Choosing moments to bound the energy of an eight-site piece of the triangular lattice in the extended Hubbard model

The sites, with one orbital each, lie on a triangular grid:

   1       2
 3   4   5   6
       7
     8

The 10 nearest-neighbour bonds are 3–4–5–6, 7–8, 1–3, 1–4, 2–5, 2–6, 4–7 and 5–7. The Hamiltonian is H = −t Σ hᵢⱼ + U Σ nᵢ↑nᵢ↓ + V Σ (nᵢ − 1)(nⱼ − 1), where hᵢⱼ = Σσ (c†ᵢσ cⱼσ + h.c.) hops along a bond. Here t = 1, U = 6 and V = 2 on the bonds, so energies are in units of t.

E₀ is the lowest energy of this finite lattice model with eight electrons. Which of 12 families of constraints raise a lower bound on it most cheaply?

Bounds are rounded outwards (lower ones down, upper ones up). Unless stated otherwise, gaps and percentages come from the printed numbers.

The one-electron levels are −2.866, −1.732, −1, 0.211, 1 (twice), 1.655 and 1.732, so eight free electrons close a shell below a gap of 0.789, at a total of −10.77. With the interaction, the best determinant found, with Sᶻ = 1, gives E₀ ≤ −3.440, and a Lanczos vector of spin 0 over 4900 determinants gives E₀ ≤ −4.607. Their difference, 1.167, serves as the correlation energy.

A ground state makes the matrix ⟨A†B⟩ positive semidefinite for A, B in any list of operators, and has ⟨A†(Σnᵢ − 8)⟩ = 0, so the least ⟨H⟩ under these conditions is a lower bound. The first list has 1, cᵢσ, nᵢ, nᵢ↑nᵢ↓, cᵢ↑cᵢ↓, the spins Sᵢ and their adjoints. Averaging over spin rotations and the eight permutations of the sites that preserve H leaves 75 unknown moments, and the bound is −10.119. No state has the optimal moments found. They make site 7 empty, single and double with probabilities p₀ = 0.000, p₁ = 1.000 and p₂ = 0.000, for which Cauchy–Schwarz limits √(⟨h₄₇⟩² + ⟨h₅₇⟩² + ⟨h₇₈⟩²) to √(8p₁)(√p₀ + √p₂) = 0.00, yet they have √(0.799² + 0.799² + 1.492²) = 1.87.

At site 7 the equations of motion are
  [c₇↑, H] = −c₄↑ − c₅↑ − c₈↑ + 6n₇↓c₇↑ + φc₇↑,
  [n₇↓c₇↑, H] = 6n₇↓c₇↑ + φn₇↓c₇↑ − (n₇↓c₄↑ − S⁻₇c₄↓ + c†₄↓c₇↑c₇↓) − (n₇↓c₅↑ − S⁻₇c₅↓ + c†₅↓c₇↑c₇↓) − (n₇↓c₈↑ − S⁻₇c₈↓ + c†₈↓c₇↑c₇↓),
where φ = 2(n₄ − 1) + 2(n₅ − 1) + 2(n₈ − 1) is the potential of the other sites.
They suggest some of these 12 candidates, each taken together with adjoints, spin-rotated images and i ↔ j:
- Hubbard operators: nᵢ↓cᵢ↑ on the 8 sites
- bond hops: c†ᵢσ cⱼσ′ on the 10 bonds
- bond pairs: cᵢσ cⱼσ′ on the 10 bonds
- spin-dressed electrons: Sᶻᵢcⱼ↑ + S⁻ᵢcⱼ↓ on the 10 bonds
- charge-dressed electrons: nᵢcⱼ↑ on the 10 bonds
- pair-dressed holes: c†ⱼ↓cᵢ↑cᵢ↓ on the 10 bonds
- spin twists: Sᵢ×Sⱼ on the 10 bonds
- spin-dressed Hubbard operators: Sᶻᵢ(nⱼ↓ − ½)cⱼ↑ + S⁻ᵢ(nⱼ↑ − ½)cⱼ↓ on the 10 bonds
- distant charge dressings: nᵢcₖ↑ on the 10 pairs i, k two bonds apart
- distant pairs: cᵢσ cₖσ′ on the 10 pairs i, k two bonds apart
- three-site operators: the spin-½ parts of c†cc, one factor per site, on the 13 connected triples
- two-site density matrices: ρ ⪰ 0 on the 10 bonds

Each round tries every candidate left. The table gives the share of the remaining gap that it closes, and in brackets the moments that it adds. Of those that close at least 2% and a third of the round's largest share, the best per added moment is kept. A row ends when its family is kept. We stop after six rounds. Figures for sets whose bounds aren't printed use unrounded values.

candidate | round 1 | round 2 | round 3 | round 4 | round 5 | round 6
Hubbard operators | 60% (27) | 49% (14)
bond hops | 84% (104) | 77% (96) | 61% (96)
bond pairs | 60% (54) | 40% (46) | 8% (46) | 16% (28)
spin-dressed electrons | 0% (89) | 23% (76) | 35% (101) | 39% (84) | 35% (84)
charge-dressed electrons | 56% (87) | 33% (74) | 41% (99) | 12% (82) | 8% (82) | 21% (130)
pair-dressed holes | 38% (79) | 5% (71) | 8% (102) | 20% (84) | 11% (78) | 17% (126)
spin twists | 0% (10) | 6% (10) | 1% (10) | 2% (27) | 8% (27) | 3% (15)
spin-dressed Hubbard operators | 0% (101) | 5% (88) | 20% (101) | 17% (101) | 12% (101) | 25% (134)
distant charge dressings | 9% (78) | 8% (78) | 27% (97) | 2% (80) | 3% (80) | 9% (149)
distant pairs | 6% (44) | 6% (44) | 0% (38) | 1% (21) | 8% (47) | 7% (39)
three-site operators | 0% (449) | 4% (449) | 6% (549) | 24% (474) | 22% (452) | 45% (595)
two-site density matrices | 37% (13)

round | added | moments | largest block | seconds for the kept set | E₀ ≥ | gap/correlation energy
1 | two-site density matrices | 88 | 8 | 0.08 | −8.065 | 296%
2 | Hubbard operators | 102 | 8 | 0.09 | −6.360 | 150%
3 | bond hops | 198 | 16 | 0.1 | −5.299 | 59%
4 | bond pairs | 226 | 16 | 0.1 | −5.191 | 50%
5 | spin-dressed electrons | 310 | 16 | 0.2 | −4.984 | 32%
6 | spin-dressed Hubbard operators | 444 | 24 | 0.2 | −4.890 | 24%

The spin-dressed electrons work together with the two-site density matrices: they raise the bound by under 0.001 in round 1, but by 0.804 in round 2. Once the bond hops are in, the gain from charge-dressed electrons falls from 0.723 to 0.082. Leaving one family out of the final set multiplies its gap by 1.12 (two-site density matrices), 1.40 (Hubbard operators), 3.3 (bond hops), 1.09 (bond pairs), 1.81 (spin-dressed electrons) and 1.33 (spin-dressed Hubbard operators).

Here are some uncertified moments of the optima found, beside the symmetry-averaged trial state's. Some spin correlations are left out.

moment | round 1 | round 2 | round 6 | trial state
⟨n₁⟩ | 1.004 | 0.986 | 0.983 | 0.963
⟨n₄⟩ | 0.992 | 0.988 | 0.990 | 1.027
⟨n₇⟩ | 0.992 | 1.012 | 1.035 | 1.033
⟨n₈⟩ | 1.008 | 1.069 | 1.052 | 1.061
⟨n₁↑n₁↓⟩ | 0.077 | 0.081 | 0.084 | 0.073
⟨n₄↑n₄↓⟩ | 0.071 | 0.133 | 0.131 | 0.133
⟨n₇↑n₇↓⟩ | 0.059 | 0.135 | 0.138 | 0.128
⟨n₈↑n₈↓⟩ | 0.067 | 0.124 | 0.107 | 0.113
⟨h₁₃⟩ | 1.145 | 1.096 | 1.083 | 1.385
⟨h₁₄⟩ | 0.879 | 0.756 | 0.629 | 0.404
⟨h₄₅⟩ | 0.992 | 1.024 | 1.024 | 1.279
⟨h₄₇⟩ | 0.913 | 0.771 | 0.619 | 0.429
⟨h₇₈⟩ | 1.324 | 1.292 | 1.252 | 1.377
⟨S₁·S₃⟩ | – | – | −0.396 | −0.580
⟨S₁·S₄⟩ | – | – | −0.113 | −0.008
⟨S₄·S₅⟩ | – | – | −0.319 | −0.473
⟨S₄·S₇⟩ | – | – | −0.084 | −0.008
⟨S₇·S₈⟩ | – | – | −0.483 | −0.566

With the multipliers checked in interval arithmetic, the families kept give −4.890 ≤ E₀ ≤ −4.607. For other values of V, here is the bracket with the first list and Hubbard operators, and the share of it that one more family closes.

V | 0 | 0.75 | 1.5 | 3 | 6
E₀ ≤ | −3.433 | −3.807 | −4.256 | −5.483 | −11.953
E₀ ≥ | −4.892 | −5.484 | −6.209 | −8.269 | −16.743
bond hops | 37% | 48% | 58% | 70% | 49%
bond pairs | 16% | 19% | 18% | 14% | 18%
spin-dressed electrons | 75% | 63% | 49% | 23% | 4%
charge-dressed electrons | 24% | 36% | 44% | 57% | 49%
pair-dressed holes | 14% | 14% | 13% | 8% | 6%
spin twists | 0% | 0% | 0% | 0% | 0%
spin-dressed Hubbard operators | 34% | 26% | 18% | 5% | 2%
distant charge dressings | 1% | 11% | 21% | 40% | 32%
distant pairs | 0% | 0% | 0% | 0% | 0%
three-site operators | 13% | 11% | 9% | 3% | 5%
two-site density matrices | 17% | 19% | 20% | 18% | 4%